Anderson's cluster bound for the Ising model in a tilted field on the infinite honeycomb lattice

Each site is bonded to its three nearest neighbours. With Pauli matrices, H = Σ J ZᵢZⱼ − Σ h Xᵢ − Σ b Zᵢ. Enclose the ground-state energy per site, e₀, for
  (a) J = −1; h = 2; b = 2
  (b) J = −1; h = 4; b = 2

Bounds are rounded outwards (lower ones down, upper ones up). Percentages come from the rounded numbers as printed.

(a) The lattice contains a hexagon, with bonds 1–2, 1–6, 2–3, 3–4, 4–5, 5–6. Let K be the same model on this cluster, with J = −3; h = 4; b = 4. Its couplings total ΣJ = −18, Σh = 24, Σb = 24, which is what H has for 12 sites, counting half of each bond at a site. The lattice's symmetries reach every site and every bond, so all copies of K add up to a multiple of H. Hence e₀ is at least K's lowest level divided by that number of sites.

No off-diagonal element is positive, so by Perron–Frobenius some ground state is nonnegative and has every symmetry. Up to the site permutations (1 2 3 4 5 6) and (1 3)(4 6), the amplitudes (with their weights) are ψ₁ on ↑↑↑↑↑↑ (1), ψ₂ on ↓↑↑↑↑↑ (6), ψ₃ on ↓↓↑↑↑↑ (6), ψ₄ on ↓↑↓↑↑↑ (6), ψ₅ on ↓↑↑↓↑↑ (3), ψ₆ on ↓↓↓↑↑↑ (6), ψ₇ on ↓↓↑↓↑↑ (12), ψ₈ on ↓↑↓↑↓↑ (2), ψ₉ on ↓↓↓↓↑↑ (6), ψ₁₀ on ↓↓↓↑↓↑ (6), ψ₁₁ on ↓↓↑↓↓↑ (3), ψ₁₂ on ↓↓↓↓↓↑ (6), ψ₁₃ on ↓↓↓↓↓↓ (1). The weight w counts the configurations that share an amplitude. K is symmetric for the squared norm Σ wψ², and ⟨K⟩ = Σ wψ(Kψ)/Σ wψ². On the amplitudes, K acts as
  (Kψ)₁ = −42ψ₁ − 24ψ₂
  (Kψ)₂ = −4ψ₁ − 22ψ₂ − 8ψ₃ − 8ψ₄ − 4ψ₅
  (Kψ)₃ = −8ψ₂ − 14ψ₃ − 8ψ₆ − 8ψ₇
  (Kψ)₄ = −8ψ₂ − 2ψ₄ − 4ψ₆ − 8ψ₇ − 4ψ₈
  (Kψ)₅ = −8ψ₂ − 2ψ₅ − 16ψ₇
  (Kψ)₆ = −8ψ₃ − 4ψ₄ − 6ψ₆ − 8ψ₉ − 4ψ₁₀
  (Kψ)₇ = −4ψ₃ − 4ψ₄ − 4ψ₅ + 6ψ₇ − 4ψ₉ − 4ψ₁₀ − 4ψ₁₁
  (Kψ)₈ = −12ψ₄ + 18ψ₈ − 12ψ₁₀
  (Kψ)₉ = −8ψ₆ − 8ψ₇ + 2ψ₉ − 8ψ₁₂
  (Kψ)₁₀ = −4ψ₆ − 8ψ₇ − 4ψ₈ + 14ψ₁₀ − 8ψ₁₂
  (Kψ)₁₁ = −16ψ₇ + 14ψ₁₁ − 8ψ₁₂
  (Kψ)₁₂ = −8ψ₉ − 8ψ₁₀ − 4ψ₁₁ + 10ψ₁₂ − 4ψ₁₃
  (Kψ)₁₃ = −24ψ₁₂ + 6ψ₁₃
For any positive ψ, the lowest level is a weighted average of the entry-by-entry ratios Kψ/ψ, as the overlap of ψ with that nonnegative ground state shows. So the least ratio is a lower bound (Barta). ψ = (88, 18, 6, 4, 4, 2, 2, 1, 1, 1, 1, 1, 1) gives Kψ = (−4128, −844, −260, −180, −184, −88, −56, −42, −38, −22, −26, −14, −18), so e₀ ≥ (−516/11)/12 = −43/11 ≥ −3.9091.

For an upper bound, give every site the unnormalized amplitudes (5, 1) on ↑, ↓, with ⟨Z⟩ = 12/13 and ⟨X⟩ = 5/13. With 3/2 bonds per site, e₀ ≤ −(3/2)·(12/13)·(12/13) − 2·(5/13) − 2·(12/13) = −658/169 ≤ −3.8934.

Hence −3.9091 ≤ e₀ ≤ −3.8934, a gap of 0.40% of the trial energy's depth below the spectrum's mean (at 0).

(b) The lattice contains a star with three arms, with bonds 1–2, 1–3, 1–4. Let K be the same model on this cluster, with J = −3; h = 12 on site 1 and 4 elsewhere; b = 6 on site 1 and 2 elsewhere. Its couplings total ΣJ = −9, Σh = 24, Σb = 12, which is what H has for 6 sites.

Up to the site permutations (2 3 4) and (2 3), the amplitudes (with their weights) are ψ₁ on ↑↑↑↑ (1), ψ₂ on ↓↑↑↑ (1), ψ₃ on ↑↓↑↑ (3), ψ₄ on ↓↓↑↑ (3), ψ₅ on ↑↓↓↑ (3), ψ₆ on ↓↓↓↑ (3), ψ₇ on ↑↓↓↓ (1), ψ₈ on ↓↓↓↓ (1). Now
  (Kψ)₁ = −21ψ₁ − 12ψ₂ − 12ψ₃
  (Kψ)₂ = −12ψ₁ + 9ψ₂ − 12ψ₄
  (Kψ)₃ = −4ψ₁ − 11ψ₃ − 12ψ₄ − 8ψ₅
  (Kψ)₄ = −4ψ₂ − 12ψ₃ + 7ψ₄ − 8ψ₆
  (Kψ)₅ = −8ψ₃ − ψ₅ − 12ψ₆ − 4ψ₇
  (Kψ)₆ = −8ψ₄ − 12ψ₅ + 5ψ₆ − 4ψ₈
  (Kψ)₇ = −12ψ₅ + 9ψ₇ − 12ψ₈
  (Kψ)₈ = −12ψ₆ − 12ψ₇ + 3ψ₈
ψ = (87, 32, 35, 17, 15, 10, 7, 7) gives Kψ = (−2631, −960, −1057, −509, −443, −294, −201, −183), so e₀ ≥ (−877/29)/6 = −877/174 ≥ −5.0403.

For an upper bound, give every site the unnormalized amplitudes (5, 2) on ↑, ↓, with ⟨Z⟩ = 21/29 and ⟨X⟩ = 20/29. With 3/2 bonds per site, e₀ ≤ −(3/2)·(21/29)·(21/29) − 4·(20/29) − 2·(21/29) = −8399/1682 ≤ −4.9934.

Hence −5.0403 ≤ e₀ ≤ −4.9934, a gap of 0.94% of the trial energy's depth below the spectrum's mean (at 0).